How much frustration a ferromagnet on the frustrated bilayer breathing kagome lattice survives, J = (J₁, −1, −0.25, −1, −1)

Spins 1/2 sit on the infinite frustrated bilayer breathing kagome lattice. Its 2D cell has six sites (A1 to A6), and A4(0,−1) is A4 shifted by (0,−1) cells. Each cell's 27 bonds form five symmetry classes:
class 1, J₁ > 0: A1–A4, A1–A5, A2–A3, A2–A6, A3–A6, A4–A5 (in a layer, making triangles)
class 2, J₂ = −1: A1–A4(0,−1), A1–A5(1,−1), A2–A3(0,−1), A2–A6(1,−1), A3–A6(1,0), A4–A5(1,0) (in a layer, making triangles)
class 3, J₃ = −0.25: A1–A2, A3–A4, A5–A6 (rungs, making dimers)
class 4, J₄ = −1: A1–A3, A1–A6, A2–A4, A2–A5, A3–A5, A4–A6 (diagonals between the layers, making hexagons)
class 5, J₅ = −1: A1–A3(0,−1), A1–A6(1,−1), A2–A4(0,−1), A2–A5(1,−1), A3–A5(1,0), A4–A6(1,0) (diagonals between the layers, making hexagons)
H = Σ J Sᵢ·Sⱼ counts each bond once, with ħ = 1. Bound J₁*, the largest J₁ at which the fully polarized state is a ground state.

Bounds are rounded outwards (lower ones down, upper ones up). Gaps and percentages come from the printed bounds.

Let p₁, p₂, p₃, p₄, p₅ average the singlet projector Π = 1/4 − S·S by class. A cell's energy exceeds the polarized state's by −6J₁p₁ + 6p₂ + 0.75 p₃ + 6p₄ + 6p₅. Three spins obey aΠ₁₂ + bΠ₂₃ ≥ Π₁₃/(1/a + 1/b) for a, b > 0, like conductances in series. The path A1–A6–A4 spans a class-1 bond. Sharing each ferromagnetic coupling among that path's symmetry copies gives 1/2 to each of its two class-4 bonds. So J₁* ≥ 1/(2 × 2) = 1/4.

To test magnons of long wavelength, tilt the spins by small angles proportional to u = 0, 0, 0, 0, 1, 1 on A1, A2, A3, A4, A5, A6, growing by −1 and 0 per cell along the axes. A bond's Π is then proportional to (Δu)², and by class Σ(Δu)² is 4 × 1² = 4, 0, 0, 4 × 1² = 4 and 0. So J₁* ≤ 4/4 = 1.

Each of these optimized states lies below the polarized one for J₁ over its entry, by interval arithmetic.
state | J₁* ≤
two magnons over 3000 nearby relative positions, with Bloch phases (0°, 0°) per cell | 0.936
three magnons over 9000 nearby relative positions, with Bloch phases (0°, 180°) per cell | 0.918
four magnons over 12000 nearby relative positions, with Bloch phases (0°, 0°) per cell | 0.891
18 unentangled spins, repeated by (1,1) (1,−2), with p₁ = 0.38 | 1.001
two 12-site clusters, repeated by (2,0) (0,2), with p₁ = 0.40 | 0.843
two 12-site clusters joined by six 4-site gates, repeated by (2,−2) (1,1), with p₁ = 0.40 | 0.843

Spread the coefficients of −6J₁p₁ + 6p₂ + 0.75 p₃ + 6p₄ + 6p₅ over a cluster to make an operator W, perhaps with added terms whose weights cancel over equivalent places. If W ≥ 0, then summing its symmetry copies shows that no state lies below the polarized one, so J₁* ≥ J₁. Here are six of 50 clusters tried with tuned weights, each the best trade-off of bound and simplicity in its size range, except III, picked as a weaker contrast:
I, a tetrahedron with two of its ten neighbours: A1, A2, A3, A4, A5, A5(1,−1)
II, a tetrahedron with four of its ten neighbours: A1, A2, A3, A4, A5, A6, A5(1,−1), A6(1,−1)
III, a tetrahedron with four of its ten neighbours: A1, A2, A3(0,−1), A4(0,−1), A5, A6, A5(0,−1), A6(0,−1)
IV, a tetrahedron with six of its ten neighbours: A1, A2, A3, A4, A5, A6, A5(1,0), A6(1,0), A5(1,−1), A6(1,−1)
V, a tetrahedron with eight of its ten neighbours: A1, A2, A3, A4, A5, A6, A5(1,−1), A6(1,−1), A3(0,−1), A4(0,−1), A5(1,0), A6(1,0)
VI, a tetrahedron with its ten neighbours: A1, A2, A3, A4, A5, A6, A5(1,0), A6(1,0), A5(1,−1), A6(1,−1), A1(0,1), A2(0,1), A3(0,−1), A4(0,−1)
The table has the best J₁ at which a search by Newton's method certified each, to 0.001, with the number of free weights in brackets.
cluster | sites | equal weights | tuned weights | added pair terms | added four-site terms | gap relative to 0.843 | seconds
I | 6 | 0.463 | 0.685 (7) | none free | 0.689 (14) | 18% | 0.2
II | 8 | 0.448 | 0.787 (7) | none free | 0.797 (26) | 5.5% | 0.6
III | 8 | 0.548 | 0.548 (1) | none free | none free | 35% | 0.6
IV | 10 | 0.650 | 0.803 (4) | none free | 0.804 (13) | 4.6% | 1
V | 12 | 0.580 | 0.810 (15) | 0.810 (23) | not run | 3.9% | 4
VI | 14 | 0.567 | 0.815 (9) | 0.816 (13) | not run | 3.2% | 11

At J₁ = 0.81, number the sites of VI from 1 to 14 and share out these weights evenly:
Π, class 1, total −4.86: −1.8 over 1–4, 2–3; −3.06 over 1–5, 2–6, 3–6, 4–5
Π, class 2, total 6: 3.4 over 1–9, 2–10, 3–8, 4–7; 3.4 over 1–14, 2–13, 3–12, 4–11; −0.8 over 7–11, 8–12, 9–14, 10–13
Π, class 3, total 0.75: 1.35 over 1–2, 3–4; 1.6 over 5–6; −1.1 over 7–8, 9–10; −1.1 over 11–12, 13–14
Π, class 4, total 6: 2.3 over 1–3, 2–4; 3.7 over 1–6, 2–5, 3–5, 4–6
Π, class 5, total 6: 3.4 over 1–10, 2–9, 3–7, 4–8; 3.4 over 1–13, 2–14, 3–11, 4–12; −0.8 over 7–12, 8–11, 9–13, 10–14
Interval Cholesky factorization proves W ≥ 0.00083 outside the polarized multiplet, where it vanishes, so J₁* ≥ 0.81. The table's 0.815 comes from a separate certificate at that J₁, with the weights tuned to seven decimals.

The best lower bound is the table's entry for VI with added pair terms, whose certificate isn't printed. So 0.816 ≤ J₁* ≤ 0.843. Cluster VI closes 95% of the distance from 0.25 to 0.843. The softest single magnon found would put the threshold at 1.000, which the state of two 12-site clusters proves too high by at least 0.157.